Bazley's bounds for two charged anyons with statistics parameter 1/3 in a trap

Two anyons in a plane gain the phase exp(iπα), α = 1/3, on exchange, and their wavefunction vanishes at contact. They have H = ½(p₁² + p₂² + r₁² + r₂²) + V in oscillator units, with V = 10/r at distance r. E is the second level with relative angular momentum 2 + α and an unexcited centre of mass.

Bounds are rounded outwards (lower ones down, upper ones up). Gaps and other percentages come from the printed numbers.

Write the state as f(r) times the free r^(7/3) exp(−r²/4). On f, H = 13/3 + K + V, and means ⟨…⟩ have the weight r^(17/3) exp(−r²/2). Here Krᵏ = k rᵏ − k(k + 14/3) rᵏ⁻², so Kr² = −40/3 + 2r² and Kr⁴ = −(104/3)r² + 4r⁴. ⟨Krᵏ⟩ = 0 and ⟨r⟩ = μ = √2 Γ(23/6)/Γ(10/3) ≈ 2.487298 give ⟨r⁻¹⟩ = (3/17)μ, ⟨r²⟩ = 20/3, ⟨r³⟩ = (23/3)μ, ⟨r⁴⟩ = 520/9, ⟨r⁵⟩ = (667/9)μ, ⟨r⁶⟩ = 16640/27, ⟨r⁷⟩ = (23345/27)μ, ⟨r⁸⟩ = 632320/81 and ⟨r⁹⟩ = (957145/81)μ.

K has eigenfunctions f₀ = 1, f₁ = 1 − (3/20)r² and f₂ = 1 − (3/10)r² + (9/520)r⁴, at 0, 2 and 4, and ⟨f₁²⟩ = ⟨1 − (3/10)r² + (9/400)r⁴⟩ = 1 − 2 + 13/10 = 3/10 and ⟨f₂²⟩ = ⟨1 − (3/5)r² + (81/650)r⁴ − (27/2600)r⁶ + (81/270400)r⁸⟩ = 1 − 4 + 36/5 − 32/5 + 152/65 = 9/65. If P projects on the first n, Schwarz's inequality gives Bazley's V ≥ P(PV⁻¹P)⁻¹P. K plus this smaller operator is an n × n matrix with all other levels untouched, so its levels are lower bounds. V⁻¹ = r/10 needs
⟨f₀|r|f₀⟩ = ⟨r⟩ = μ
⟨f₀|r|f₁⟩ = ⟨r − (3/20)r³⟩ = μ − (23/20)μ = −(3/20)μ
⟨f₁|r|f₁⟩ = ⟨r − (3/10)r³ + (9/400)r⁵⟩ = μ − (23/10)μ + (667/400)μ = (147/400)μ
⟨f₀|r|f₂⟩ = ⟨r − (3/10)r³ + (9/520)r⁵⟩ = μ − (23/10)μ + (667/520)μ = −(9/520)μ
⟨f₁|r|f₂⟩ = ⟨r − (9/20)r³ + (81/1300)r⁵ − (27/10400)r⁷⟩ = μ − (69/20)μ + (6003/1300)μ − (4669/2080)μ = −(801/10400)μ
⟨f₂|r|f₂⟩ = ⟨r − (3/5)r³ + (81/650)r⁵ − (27/2600)r⁷ + (81/270400)r⁹⟩ = μ − (23/5)μ + (6003/650)μ − (4669/520)μ + (191429/54080)μ = (53073/270400)μ.
Normalized, V⁻¹ ≈ [[0.2487, −0.06812, −0.01157], [−0.06812, 0.3047, −0.09399], [−0.01157, −0.09399, 0.3526]], which is inverted before rounding.
For n = 2, inverting and adding K gives [[4.283, 0.957], [0.957, 5.496]], with second eigenvalue 4.8895 + √(0.6065² + 0.957²) ≈ 6.023. Merging all its eigenvalues, 3.756 and 6.023, with the untouched 4, 6, … leaves E − 13/3 ≥ 4.000.
For n = 3, inverting and adding K gives [[4.344, 1.106, 0.437], [1.106, 5.858, 1.065], [0.437, 1.065, 7.134]], with second eigenvalue 5.593 < 6, so E − 13/3 ≥ 5.592.

From above, ⟨1/r − (3/20)r⟩ = (3/17)μ − (3/20)μ = (9/340)μ and ⟨1/r − (3/10)r + (9/400)r³⟩ = (3/17)μ − (3/10)μ + (69/400)μ = (333/6800)μ give the Ritz matrix [[4.3893, 1.2021], [1.2021, 6.0601]], with second eigenvalue 5.2247 + √(0.8354² + 1.2021²) ≈ 6.689. Here are the bounds on E − 13/3, with gaps relative to V's shift of this level, about 3.59.
n | lower | upper | gap
2 | 4.000 | 6.689 | 75%
3 | 5.5928 | 5.6006 | 0.22%
4 | 5.59393 | 5.59414 | 0.0058%
8 | 5.593972 | 5.594060 | 0.0025%
16 | 5.594014 | 5.594030 | 0.00045%
32 | 5.5940240 | 5.5940263 | 6.4×10⁻⁵%
The last step divides the gap by 0.00045/(6.4×10⁻⁵) ≈ 7.0 ≈ 2^2.8, and 81% of the rest is the lower bound's, measured from the middle of the final enclosure. Even functions miss the cusp f′(0)/f(0) = 30/17. Inner projections and Rayleigh–Ritz on 8 powers of r, odd ones included (30 ms), give 5.59402586503 ≤ E − 13/3 ≤ 5.59402586504. Altogether 9.92735919836 ≤ E ≤ 9.92735919838.